Moment hierarchy for the spin-1/2 XXZ model on a four-coordinated tetragonal net, J = (0.5, 0.3, −1), Δ = 1.5

Spins 1/2 with Pauli matrices X, Y, Z sit on an infinite four-coordinated tetragonal net. Its 3D cell has eight sites (A1 to A8), and A5(−1,−1,0) is A5 shifted by (−1,−1,0) cells. Each cell's 16 bonds form three symmetry classes:
class 1, J₁ = 0.5: A1–A5(−1,−1,0), A2–A6, A3–A7(1,−1,0), A4–A8 (making dimers)
class 2, J₂ = 0.3: A1–A3, A1–A7, A2–A4, A2–A8(1,1,0), A3–A5, A4–A6(1,−1,0), A5–A7, A6–A8(0,2,0) (making squares)
class 3, J₃ = −1: A1–A2, A3–A4(0,0,−1), A5–A6(1,0,0), A7–A8(0,1,−1) (making dimers)
H = Σ J (XᵢXⱼ + YᵢYⱼ + Δ ZᵢZⱼ) counts each bond once, with Δ = 1.5. Bound the ground-state energy per site, e.

Bounds and proved ranges are rounded outwards (lower ends down, upper ends up). Gaps and percentages come from the printed numbers.

Let t₁, t₂, t₃ be the means of ⟨XX + YY⟩ over each class and z₁, z₂, z₃ those of ⟨ZZ⟩ over each class. Then e = 0.25 t₁ + 0.3 t₂ − 0.5 t₃ + 0.375 z₁ + 0.45 z₂ − 0.75 z₃. Averaged over spin rotations about z, a bond has ⟨XX⟩ = ⟨YY⟩ = t/2. One bond splits into blocks with ZZ = −1 and 1, with levels −1.75, 0.25, 0.75 in class 1; −1.05, 0.15, 0.45 in class 2; −0.5, 3.5, −1.5 in class 3. Term by term, e ≥ −(1/2) × 1.75 − 1.05 − (1/2) × 1.5 = −2.6750.

Any state bounds e from above. These repeat a unit along the given cell vectors, perhaps with commuting or disjoint gates on top, so that interval arithmetic can evaluate them on the infinite lattice.
optimized unit | repeated by | e ≤
16 unentangled spins | (1,0,0) (0,2,0) (0,1,1) | −1.2490
16 spins with 32 commuting gates exp(−iθSᶻSᶻ), one a bond, in local axes | (1,0,0) (0,2,0) (0,1,1) | −1.3841
one 16-site cluster | (1,0,0) (0,2,0) (0,1,1) | −1.3624
one 16-site cluster joined by four 4-site gates | (1,0,0) (0,2,0) (0,1,1) | −1.3859

The matrix ⟨P†Q⟩ over any list of operators is positive semidefinite in every state. A ground state averaged over symmetries keeps its energy, so entries can be equated under translations and 8 point operations, and many vanish or coincide by spin symmetries and time reversal. Optimizing over the remaining entries, or moments, is a semidefinite program, whose dual certificate is verified in interval arithmetic. The list is centred on A1, with 1 included, and reach is the sum of an operator's sites' distances from the centre, in bonds. For example, with A1, A5(−1,−1,0), A3, A2 as sites 0 to 3, the matrix's real part includes
P \ Q | X₀ | X₁ | X₂ | iZ₀Y₂ | iZ₀Y₃
X₀ | 1 | (1/2)t₁ | (1/2)t₂ | (1/2)t₂ | (1/2)t₃
X₁ | (1/2)t₁ | 1 | ⟨X₁X₂⟩ | 0 | 0
X₂ | (1/2)t₂ | ⟨X₁X₂⟩ | 1 | −z₂ | 0
iZ₀Y₂ | (1/2)t₂ | 0 | −z₂ | 1 | ⟨Y₂Y₃⟩
iZ₀Y₃ | (1/2)t₃ | 0 | 0 | ⟨Y₂Y₃⟩ | 1

rung | operators added (how many) | moments | e ≥ | relative gap to −1.3859 | seconds
1 | X, Y, Z to reach 1 (15); H's own bond strings to reach 1 (12) | 18 | −1.8131 | 31% | <0.1
2 | X, Y, Z to reach 2 (48) | 128 | −1.8131 | 31% | <0.1
3 | other Pauli strings on bonds to reach 1 (24) | 128 | −1.7214 | 24% | <0.1
4 | products of spins two steps apart to reach 2 (153) | 738 | −1.6978 | 23% | 0.2
5 | three-spin products to reach 2 (162) | 738 | −1.6849 | 22% | 0.2
6 | X, Y, Z to reach 3 (138); H's own bond strings to reach 3 (48); other Pauli strings on bonds to reach 3 (96) | 3906 | −1.5069 | 8.7% | 13
Three-spin products live on connected triples.

Starting from rung 5's −1.6849, each group of operators is either dropped or extended by one shell, and the extensions' gains were used to choose rung 6:
operators | e ≥ if dropped | next reach (how many) | moments | e ≥ if extended
X, Y, Z | −1.6849 | 3 (138) | 3030 | −1.5291
H's own bond strings | −1.6849 | 3 (48) | 1612 | −1.6838
other Pauli strings on bonds | −1.6849 | 3 (96) | 1786 | −1.6798
products of spins two steps apart | −1.7065 | not run | – | –
three-spin products | −1.6978 | 3 (486) | 2648 | −1.6759
Dropping products of spins two steps apart costs most, 0.0216 or 7.2% of that rung's gap. Of the extensions that were run, that of X, Y, Z gains most, 0.1558 or 52% of that rung's gap. Adding other Pauli strings on bonds gained 0.0917 at first, but none of that is lost by dropping them now.

Rung 6 raises the −2.6750 found by hand to −1.5069, with a separate certificate that isn't printed. So −1.5069 ≤ e ≤ −1.3859, which is 0.1369 to 0.2579 below the unentangled state's −1.2490. Diagonalizing 16 sites with periods (1,0,0) (0,2,0) (0,1,1) gives an uncertified −1.4247. Minimizing and maximizing a mean under rung 5 and e ≤ −1.3859 bounds it too.
symmetry-averaged mean | rung 6, uncertified | best trial state | proved range
t₁ | −0.812 | −0.669 | −1.732 to 0.598
t₂ | −0.463 | −0.187 | −1.207 to 0.482
t₃ | 0.196 | 0.232 | not run
z₁ | −0.804 | −0.907 | not run
z₂ | −0.640 | −0.780 | not run
z₃ | 0.636 | 0.474 | ≥ −0.020
XX on A1–A5 (2 steps) | 0.098 | not run | −0.403 to 0.555
XX on A1–A6 (2 steps) | −0.124 | not run | −0.548 to 0.359
XX on A1–A5(−1,0,0) (3 steps) | −0.085 | not run | −0.898 to 0.879
XX on A1–A6(1,0,0) (3 steps) | 0.081 | not run | not run
XX on A1–A3(−1,0,0) (4 steps) | 0.016 | not run | not run

At other values of Δ, rung 5 and a state with commuting gates, its repeating unit and angles chosen afresh for each row, give these bounds, beside some of the rung's uncertified means:
Δ | e ≥ | e ≤ | relative gap | z₁ | z₂ | z₃ | XX on A1–A5
0 | −1.2645 | −1.0428 | 21% | −0.17 | −0.09 | −0.55 | 0.40
0.5 | −1.2129 | −0.9821 | 24% | −0.32 | −0.17 | −0.24 | 0.44
1 | −1.3026 | −1.0235 | 27% | −0.62 | −0.43 | 0.30 | 0.31
2 | −2.1743 | −1.7480 | 24% | −0.98 | −0.95 | 0.95 | 0.01
2.5 | −2.6818 | −2.1232 | 26% | −0.99 | −0.97 | 0.97 | 0.01
3.5 | −3.7140 | −2.8916 | 28% | −0.99 | −0.99 | 0.99 | 0.003